Critical couplings of the finite-range well 1 + 3r², from Birman–Schwinger traces

In the continuum in three dimensions, H = −∇² − g v(r) (ħ = 1, mass ½), with v(r) = 1 + 3r² for r < 1 and v = 0 beyond. Bound states with ℓ = 0 appear at couplings g₁ < g₂ < …. Bound the first two from the sums Tₙ = Σⱼ gⱼ⁻ⁿ, then repeat for ℓ = 1 and for ℓ = 2.

Bounds are rounded outwards (lower ones down, upper ones up). Percentages come from the printed numbers.

At zero energy the radial function is f, with f″ + 2f′/r = −g v f and f(0) = 1. It joins 1/r at r = 1 when the Jost function D(g) = f(1) + f′(1) vanishes. In f = Σ(−g)ⁿfₙ, with f₀ = 1, the step from v fₙ to fₙ₊₁ turns r^p into r^(p+2)/((p + 2)(p + 3)). With D = Σ(−g)ⁿdₙ, so that dₙ₊₁ = ∫₀¹ r v fₙ dr:

v f₀ = 1 + 3r²
f₁ = r²/6 + 3r⁴/20
d₁ = 1/2 + 3/4 = 5/4 = 1.25
v f₁ = r²/6 + 13r⁴/20 + 9r⁶/20
f₂ = r⁴/120 + 13r⁶/840 + r⁸/160
d₂ = 1/24 + 13/120 + 9/160 = 33/160 = 0.20625
v f₂ = r⁴/120 + 17r⁶/420 + 59r⁸/1120 + 3r¹⁰/160
f₃ = r⁶/5040 + 17r⁸/30240 + 59r¹⁰/123200 + r¹²/8320
d₃ = 1/720 + 17/3360 + 59/11200 + 1/640 = 2677/201600 ≈ 0.01327877
d₄ = 176191/387459072

Decimals are shown rounded, and later steps use unrounded values. D is the determinant Π(1 − g/gⱼ) of a positive kernel, so T₁ = d₁, T₂ = d₁T₁ − 2d₂, and so on by Newton's identities:

T₂ = 25/16 − 33/80 = 23/20 = 1.15
T₃ = 23/16 − 33/128 + 2677/67200 = 2561/2100 ≈ 1.2195238
T₄ = 2561/1680 − 759/3200 + 2677/161280 − 176191/96864768 = 24632347/18918900 ≈ 1.3019968

Positivity means Tₙ^(−1/n) < g₁ < Tₙ₋₁/Tₙ. By Bonferroni's inequalities, the first zero of D cut off at order n is a lower bound for odd n and an upper one for even n. A validated node count gives 0.93616498 < g₁ < 0.93616499, and brackets give each printed bound's relative error, from the middle of that interval.

n | Tₙ^(−1/n) | Tₙ₋₁/Tₙ | zero at order n
1 | 0.800 (15%) | none | 0.800 (15%)
2 | 0.9325 (0.39%) | 1.087 (16%) | 0.949 (1.4%)
3 | 0.93598 (0.020%) | 0.9430 (0.73%) | 0.93578 (0.041%)
4 | 0.936154 (0.0012%) | 0.93666 (0.053%) | 0.9361727 (0.00082%)

Four traces also define a 2×2 Ritz problem, (T₁ − gT₂)(T₃ − gT₄) = (T₂ − gT₃)², or g² − 22.37463g + 20.07408 = 0. Its roots G₁ ≈ 0.93637 and G₂ ≈ 21.438 give g₁ ≤ 0.93637, 2.4 times closer than T₃/T₄, and g₂ ≤ 21.5. Taking G₂⁻⁴ ≈ 4.73×10⁻⁶ out of T₄ raises that trace's bound from 0.9361544 to g₁ ≥ 0.9361553, which removes 8.5% of its error. Taking G₁⁻² ≈ 1.1405 out of T₂ gives g₂ ≥ 10.2, which is 11% below the node count's g₂ ≈ 11.487.

For ℓ = 1, the divisor is (p + 2)(p + 5) and D = f(1) + f′(1)/3:
v f₀ = 1 + 3r²
f₁ = r²/10 + 3r⁴/28
d₁ = 1/6 + 1/4 = 5/12 ≈ 0.4166667
v f₁ = r²/10 + 57r⁴/140 + 9r⁶/28
f₂ = r⁴/280 + 19r⁶/2520 + 9r⁸/2464
d₂ = 1/120 + 19/840 + 3/224 = 149/3360 ≈ 0.04434524
v f₂ = r⁴/280 + 23r⁶/1260 + 971r⁸/36960 + 27r¹⁰/2464
f₃ = r⁶/15120 + 23r⁸/110880 + 971r¹⁰/4804800 + 3r¹²/49280
d₃ = 1/5040 + 23/30240 + 971/1108800 + 3/9856 = 2033/950400 ≈ 0.002139099
d₄ = 342161/5811886080
T₂ = 25/144 − 149/1680 = 107/1260 ≈ 0.08492063
T₃ = 107/3024 − 149/8064 + 2033/316800 = 4849/207900 ≈ 0.02332371
T₄ = 4849/498960 − 15943/4233600 + 2033/2280960 − 342161/1452971520 = 375059/56756700 ≈ 0.006608189
Then g² − 44.98996g + 145.9420 = 0, so 3.5073 ≤ g₁ ≤ 3.520 and, from T₂, 15.4 ≤ g₂ ≤ 41.5.

For ℓ = 2, the divisor is (p + 2)(p + 7) and D = f(1) + f′(1)/5:
v f₀ = 1 + 3r²
f₁ = r²/14 + r⁴/12
d₁ = 1/10 + 3/20 = 1/4 = 0.25
v f₁ = r²/14 + 25r⁴/84 + r⁶/4
f₂ = r⁴/504 + 25r⁶/5544 + r⁸/416
d₂ = 1/280 + 5/504 + 1/160 = 199/10080 ≈ 0.01974206
v f₂ = r⁴/504 + 29r⁶/2772 + 1531r⁸/96096 + 3r¹⁰/416
f₃ = r⁶/33264 + 29r⁸/288288 + 1531r¹⁰/14414400 + r¹²/28288
d₃ = 1/15120 + 29/110880 + 1531/4804800 + 1/8320 = 66293/86486400 ≈ 0.0007665136
d₄ = 14989/844462080
T₂ = 1/16 − 199/5040 = 29/1260 ≈ 0.02301587
T₃ = 29/5040 − 199/40320 + 66293/28828800 = 2809/900900 ≈ 0.003117993
T₄ = 2809/3603600 − 5771/12700800 + 66293/345945600 − 14989/211115520 = 86017/192972780 ≈ 0.0004457468
Then g² − 73.82867g + 464.7962 = 0, so 6.8824 ≤ g₁ ≤ 6.950 and, from T₂, 20.7 ≤ g₂ ≤ 66.9.

In these two cases node counts give g₁ ≈ 3.5085 and 6.8906, and g₂ ≈ 18.614 and 26.370, so g₂/g₁ goes from 12.3 to 5.31 and 3.83. Bargmann's 1/T₁ now falls short of g₁ by 32% and 42%, and T₂^(−1/2) by 2.2% and 4.3%. Since 6.950 < 10.2, the first ℓ = 2 level binds before the second ℓ = 0 level.